13 + 8 unequal charges on the sphere S³ with the inverse-cube repulsion 1/r³

21 classical particles lie on the unit sphere in ℝ⁴: 13 of kind A with charge q = 1 and 8 of kind B with charge q = 6. A pair at chord distance r has the energy qq′ times 1/r³. Enclose the lowest total energy E₀.

Bounds are rounded outwards (lower ones down, upper ones up). Unless stated otherwise, gaps come from the printed bounds, and shares of the gap are rounded so that they add up.

With t = x·y = 1 − r²/2, two unit charges have f(t) = 1/(2 − 2t)^(3/2). The zonal polynomials of S³ are P₁ = t, P₂ = (4t² − 1)/3, P₃ = 2t³ − t, P₄ = (16t⁴ − 12t² + 1)/5, … By the addition theorem, Σ_ij z_i z_j P_k(t_ij) ≥ 0 for any weights z.

First take z = q. Then any h = Σ c_k P_k ≤ f with c₁, c₂, … ≥ 0 gives E₀ ≥ [3721c₀ − 301h(1)]/2, as Σq = 61 and Σq² = 301. That is the Delsarte–Yudin problem for M = 3721/301 ≈ 12.362 equal particles. If their low multipoles vanished, a particle's partners would have Σ t^j = M⟨t^j⟩ − 1, with the uniform average ⟨t^j⟩, that is −1, 2.0905, −1, 0.5453, … The best h of degree m touches f at the nodes t of their Gauss or Radau rule, with weights w, and proves 150.5 Σ w f. The table uses the unrounded t and w.
m | t (w) | f(t) | lower bound
1 | −0.088 (11.36) | 0.3115 | 532
2 | −1 (1.99), 0.105 (9.38) | 0.1250, 0.4177 | 626.7
3 | −0.639 (4.17), 0.232 (7.19) | 0.1685, 0.5250 | 673.9

A single h touches f at the same t for all pairs, whatever their charges. Instead give pairs of the kinds a and b their own h_ab = c_ab + Σ G_k[a, b] P_k ≤ f. If the matrices G_k are positive semidefinite, each multipole term T_k = ½ Σ_ij q_i q_j G_k[a_i, a_j] P_k(t_ij) is nonnegative, and E is a constant plus Σ_pairs qq′(f − h_ab) + Σ T_k. A certificate of degree 4, checked in interval arithmetic, is
h_AA = 0.6749 + 1.482 P₁ + 1.678 P₂ + 1.459 P₃ + 0.713 P₄
h_AB = 0.6119 + 1.053 P₁ + 0.935 P₂ + 0.538 P₃ + 0.138 P₄
h_BB = 0.5207 + 0.751 P₁ + 0.522 P₂ + 0.199 P₃ + 0.027 P₄
The G_k pass an exact positivity test, with determinants 0.0042, 0.0017, 0.00090, 0.00021. The constant is qq′c_ab for each pair, less ½q² Σ_k G_k[a, a] for each particle:
E₀ ≥ 78 × 0.6749 + 624 × 0.6119 + 1008 × 0.5207 − 6.5 × 5.332 − 144 × 1.499 = 708.8194.

Semidefinite programs give the best certificates. The middle columns are the dual optimum's nearest shell with at least 0.05 partners, as t (partners), and are uncertified.
degree | A around A | A around B | B around B | lower bound | seconds
1 | 0.043 (12) | −0.039 (13) | −0.128 (7) | 535 | 0.09
2 | 0.308 (8.41) | 0.184 (10.98) | 0.036 (5.79) | 634.4 | 0.1
4 | 0.634 (3.86) | 0.39 (7.42) | 0.101 (5) | 709.1 | 0.2
5 | 0.646 (3.06) | 0.411 (7.32) | 0.098 (4.91) | 713.18 | 0.3
6 | 0.642 (2.52) | 0.423 (7.29) | 0.117 (4.48) | 716.24 | 0.3
10 | 0.64 (2.48) | 0.424 (7.28) | 0.124 (4.35) | 716.69 | 0.6
18 | 0.64 (2.48) | 0.424 (7.28) | 0.124 (4.35) | 716.69 | 1.1

The best of 800 numerical descents has its nearest pairs in these ranges (up to four in a row).
pairs | t (partners) | energy of all such pairs
A around A | 0.74 to 0.61 (2.77), 0.54 (0.15), 0.37 to 0.31 (0.62), 0.17 (0.62) | 55.912
A around B | 0.5 to 0.34 (6.13), 0.27 to 0.22 (0.5), −0.04 to −0.31 (2.88), −0.41 (0.25) | 312.090
B around B | 0.24 to 0.08 (4.5), −0.63 to −0.67 (2.5) | 353.860
So 716.69 ≤ E₀ ≤ 721.87. Relative to the upper bound, the gap is 6.6% with a single h of degree 3, and with matrices 26% at degree 1, 12% at 2, 1.8% at 4, 1.2% at 5, 0.78% at 6, 0.72% at 10 and 0.72% at 18.

From unrounded values, the last gap comes from f − h on AB pairs (21%), f − h on AA pairs (17%), T₅ (11%), T₆ (11%) and other terms, each no larger (40% in all). In the degree-18 certificate, the top eigenvectors of G₁, G₂, …, times the charges, weight a B 3.99, 3.04, 1.99, 0.85, −0.31, −1.42, −2.49 times as much as an A, against the charge ratio 6.